Diamagnetism and the Landau bound combined

(a) A particle in the plane has H = Π² + V, where Π = p − A and ħ = 2m = 1. The field curl A is B = 3r/2 + 8, and V = 2r² + 2r. Enclose its lowest energy E₀ over all angular momenta.
(b) As in (a), with V = 2r² + 4r.

Bounds are rounded outwards (lower ones down, upper ones up). Gaps and percentages come from the rounded numbers as printed.

(a) As [Π₁, Π₂] = iB, Π² − B is a square. By the diamagnetic inequality also Π² ≥ div W − W² for any radial field W, with div W = W′ + W/r. Mixing them in shares θ and 1 − θ gives H ≥ U = V + θB + (1 − θ)(div W − W²).

θ = 1 has U = 2r² + 7r/2 + 8, and so E₀ ≥ 8.

θ = 0 with W = r + 1/2 has
  U = 2r² + 2r + (−r² − r + 7/4 + 1/(2r)) = r² + r + 7/4 + 1/(2r)
  r(U − 7/2) = r³ + r² − 7r/4 + 1/2 = (r − 1/2)²(r + 2) ≥ 0
so E₀ ≥ 7/2 = 3.5.

θ = 9/10 with W = 4r + 1 has
  U = 2r² + 2r + (9/10)(3r/2 + 8) + (1/10)(−16r² − 8r + 7 + 1/r) = 2r²/5 + 51r/20 + 79/10 + 1/(10r)
  r(U − 89/10) = 2r³/5 + 51r²/20 − r + 1/10 = (5/2)(r − 1/5)² + 2r³/5 + r²/20 ≥ 0
so E₀ ≥ 89/10 = 8.9.

Upper bound. Take A azimuthal, of size r²/2 + 4r. Radial states see the potential r⁴/4 + 4r³ + 18r² + 2r. The state ψ = e^(−a²r²/2) has ⟨rⁿ⁺²⟩/⟨rⁿ⟩ = (n + 2)/(2a²) and ⟨r⟩ = √π/(2a), and kinetic energy a². So ⟨H⟩ = a² + 1/(2a⁴) + 3√π/a³ + 18/a² + √π/a, which has a minimum near a = 2.21, and a = 9/4 gives E₀ ≤ 81/16 + 128/6561 + 64√π/243 + 32/9 + 4√π/9 < 9.8922.

So 8.9000 ≤ E₀ ≤ 9.8922, a gap of 11% of ⟨Π²⟩ (8.67). Numerically (uncertified) E₀ ≈ 9.88482. On the same scale the lower bounds 8.0000, 3.5000 and 8.9000 miss it by 22%, 74% and 11%, and the upper by 0.085%.

(b) θ = 1 has U = 2r² + 11r/2 + 8, and so E₀ ≥ 8.

θ = 0 with W = r + 1/2 has
  U = 2r² + 4r + (−r² − r + 7/4 + 1/(2r)) = r² + 3r + 7/4 + 1/(2r)
  r(U − 13/3) = r³ + 3r² − 31r/12 + 1/2 = (r − 1/3)²(r + 95/48) + (27/16)(r − 11/27)² ≥ 0
so E₀ ≥ 13/3 > 4.333.

θ = 9/10 with W = 4r + 2 has
  U = 2r² + 4r + (9/10)(3r/2 + 8) + (1/10)(−16r² − 16r + 4 + 2/r) = 2r²/5 + 15r/4 + 38/5 + 1/(5r)
  r(U − 187/20) = 2r³/5 + 15r²/4 − 7r/4 + 1/5 = (r − 1/4)²(2r/5 + 3/4) + (16/5)(r − 7/32)² ≥ 0
so E₀ ≥ 187/20 = 9.35.

Upper bound. Take A azimuthal, of size r²/2 + 4r. Radial states see the potential r⁴/4 + 4r³ + 18r² + 4r. The state ψ = e^(−a²r²/2) has ⟨rⁿ⁺²⟩/⟨rⁿ⟩ = (n + 2)/(2a²) and ⟨r⟩ = √π/(2a), and kinetic energy a². So ⟨H⟩ = a² + 1/(2a⁴) + 3√π/a³ + 18/a² + 2√π/a, which has a minimum near a = 2.25, and a = 7/3 gives E₀ ≤ 49/9 + 81/4802 + 81√π/343 + 162/49 + 6√π/7 < 10.706.

So 9.350 ≤ E₀ ≤ 10.706, a gap of 16% of ⟨Π²⟩ (8.71). Numerically (uncertified) E₀ ≈ 10.6797. On the same scale the lower bounds 8.000, 4.333 and 9.350 miss it by 31%, 73% and 15%, and the upper by 0.30%.